Josephson array at offset charge 1/5 on the four-dimensional hypercubic lattice: moment bootstrap

On the infinite four-dimensional hypercubic lattice, each site has a phase θ and an integer charge n = −i∂/∂θ. A site has 8 neighbours. With ν = n − 1/5 and θ_ij = θ_i − θ_j,
H = ½ Σ ν_i² − 0.02 Σ_⟨ij⟩ cos θ_ij.
Bound the ground-state energy per site, e.

Bounds and proved ranges are rounded outwards (lower ends down, upper ends up). Gaps come from the rounded bounds.

A first lower bound is an uncertainty relation. Let C + iS = 0.02 Σ_j exp i(θ − θ_j) around a site, so that C² + S² ≤ 0.0256. For A = ν − i(0.9)S, A†A ≥ 0 reads ν² ≥ 0.9C − 0.81S². A site's energy is at least ½ν² − ½C ≥ 0.405C² − 0.05C − 0.010368, so e ≥ −0.012. Using instead ν² ≥ 0.04 and C ≤ 0.16 gives −0.06.

Trial states give the upper bounds 0.02 from mean-field theory, which has n = 0; 0.0198000 from a product of clusters of 4 sites. A pair gas starts from n = 0 everywhere, with energy 0.02. Exciting a bond to the normalized first-order correction to its two sites costs Δ = 1, with matrix element τ = 0.01√2. Let ψ be the square root of a distribution that excites disjoint bonds with weight y² each, y = 0.014. As ψ ≥ 0 and no off-diagonal element of H is positive, other hops can be dropped, and a bond that is excited with probability w adds at most w(Δ − 2τ/y). The monomer–dimer recursion gives w ≥ 0.00019542. With 4 bonds per site that adds at most −0.0007975, so e ≤ 0.0192025.

The bootstrap works with the moments of a large periodic lattice's ground state, which stays a ground state when averaged over the space group, complex conjugation and the global phase. Let 1 be a neighbour of site 0, with a prime for another such neighbour, and average over the choices. Products are Weyl-ordered. Then
e = ½⟨ν²⟩ − 0.08⟨cos(θ₀ − θ₁)⟩.
Minimizing this under constraints that the ground state obeys gives a lower bound. For any operators O, the matrix ⟨O†O′⟩ is positive (positivity), and ⟨[H, O]⟩ = 0 (stationarity). As no O can lower the energy, the matrix G(O, O′) = ½⟨O†[H, O′] + O′†[H, O]⟩ is positive too (stability). For example,
⟨[H, ν₀ exp i(θ₀ − θ₁)]⟩ = −0.01 − 0.07⟨cos(θ₁ − θ₁′)⟩ − ⟨ν₀ν₁ cos(θ₀ − θ₁)⟩ + ⟨ν₀² cos(θ₀ − θ₁)⟩ + 0.01⟨cos(2θ₀ − 2θ₁)⟩ + 0.07⟨cos(2θ₀ − θ₁ − θ₁′)⟩ = 0
G(exp(iθ), exp(iθ)) = 1/2 + ⟨ν⟩
G(exp(−iθ), exp(−iθ)) = 1/2 − ⟨ν⟩
G(exp i(θ₀ − θ₁), exp i(θ₀ − θ₁)) = 1

The first rung is positivity for the operators 1, ν₀, and ν_j and exp ±iθ_0j for the 8 neighbours j of site 0. Later rungs add stationarity and stability, which grow with the moments in use, and these groups of operators (not counting any that the first rung has):
phases (9 operators): exp iθ within one step
far (144 operators): ν and exp iθ_ij on bonds with an end within one step
two-step (120 operators): exp iθ_ik for two-step paths ijk that contain site 0
doubles (184 operators): exp 2iθ_ij on bonds at site 0, and exp ±i(θ_ji + θ_jk) for paths ijk that contain site 0
kicks (100 operators): exp iθ_i times 1, ν_i, ν_j or exp iθ_ij, and adjoints, on the same bonds
currents (32 operators): ν_i exp ±iθ_ij there
integers: ⟨O†N(N − 1)O′⟩ is positive for phase factors O, as N = n₀ or n₀ + n_j is a whole number
Each dual certificate is checked in interval arithmetic. Its residual is controlled by a priori bounds from ⟨ν²⟩ ≤ 0.21, which holds because e is at most the energy of n = 0.

Each row keeps the earlier constraints. Where there was a choice, the first column shows the gap that each candidate would leave, and the best was taken. Gaps to 0.0192025 are relative to the best trial state's gain over the state n = 0, which is 0.02 − 0.0192025 = 0.0007975.
gap if added | added | moments | largest matrix | e ≥ | gap | seconds (other candidates excluded)
– | first rung | 14 | 26 | −0.0069867 | 3284% | 0.02
phases 3284%, far 3228%, two-step 2680%, doubles 2877%, kicks 2538%, currents 2538%, integers 808%, stationarity 3284%, stability 3284% | integers | 67 | 26 | 0.0127567 | 808% | 0.06
phases 673%, far 772%, two-step 111%, doubles 539%, kicks 33%, currents 31%, stationarity 782%, stability 733% | currents | 73 | 58 | 0.0189517 | 31% | 0.1
phases 31%, far 29%, two-step 11%, doubles 20%, kicks 30%, stationarity 31%, stability 31% | two-step | 339 | 178 | 0.0191118 | 11% | 2
phases 11%, far 11%, doubles 5.1%, kicks 11%, stationarity 10%, stability 11% | doubles | 549 | 362 | 0.0191622 | 5.1% | 15
phases 5.1%, far 5.0%, kicks 5.1%, stationarity 4.7%, stability 5.1% | stationarity | 549 | 362 | 0.0191650 | 4.7% | 17
phases 4.7%, far 4.6%, kicks 4.7%, stability 4.7% | far | 769 | 506 | 0.0191655 | 4.6% | 59
phases 4.6%, kicks 4.6%, stability 4.6% | phases | 769 | 506 | 0.0191655 | 4.6% | 69
kicks 4.6%, stability 4.6% | kicks | 769 | 506 | 0.0191655 | 4.6% | 55
– | stability | 819 | 506 | 0.0191655 | 4.6% | 77
The last rung has 31 stationarity equations. Its gap is 2512% without integers, 25% without currents, 18% without two-step, 9.6% without doubles, 5.0% without stationarity, 4.7% without far and still 4.6% without any one of phases, kicks or stability.

Some optimal moments of the first and last rungs follow. They are uncertified, and quantities at an optimum use their unrounded values. Extremizing a moment on the last rung, with the energy held below the best trial state's, proves a range for it. A dash marks a first-rung moment that isn't in e, or a range that wasn't calculated.
moment | first rung | last rung | proved range
⟨ν⟩ | – | −0.19996 | −0.20016 to −0.19963
⟨ν²⟩ | 0.01319 | 0.04186 | 0.04156 to 0.04232
⟨cos(θ₀ − θ₁)⟩ | 0.1698 | 0.0220 | 0.0197 to 0.0245
⟨ν₀ν₁⟩ | – | 0.040 | –
⟨cos(2θ₀ − 2θ₁)⟩ | – | −0.0003 | –
The bounds leave open whether the mean charge ⟨n⟩ = ⟨ν⟩ + 1/5 is exactly 0. In all, 0.0191655 ≤ e ≤ 0.0192025. Fitted to the last rung's moments, the operator A ≈ ν₀ + 0.2 − 0.021i Σ_j sin θ_0j + 0.0003i Σ_j sin 2θ_0j has ⟨A†A⟩ = 0.000036 before rounding, against 0.042 for its first term alone, so its square is a nearly tight constraint.

With integers, currents, two-step, doubles and stationarity added, at other Josephson couplings:
factor | e ≥ | trial state's e | ⟨ν⟩
1/4 | 0.0199498 | 0.0199501 | −0.20001 to −0.19999
1/2 | 0.0197979 | 0.0198002 | −0.20001 to −0.19998
2 | 0.01604 | 0.01684 | −0.204 to −0.181
4 | −0.020 | −0.0008 | −0.24 to 0.12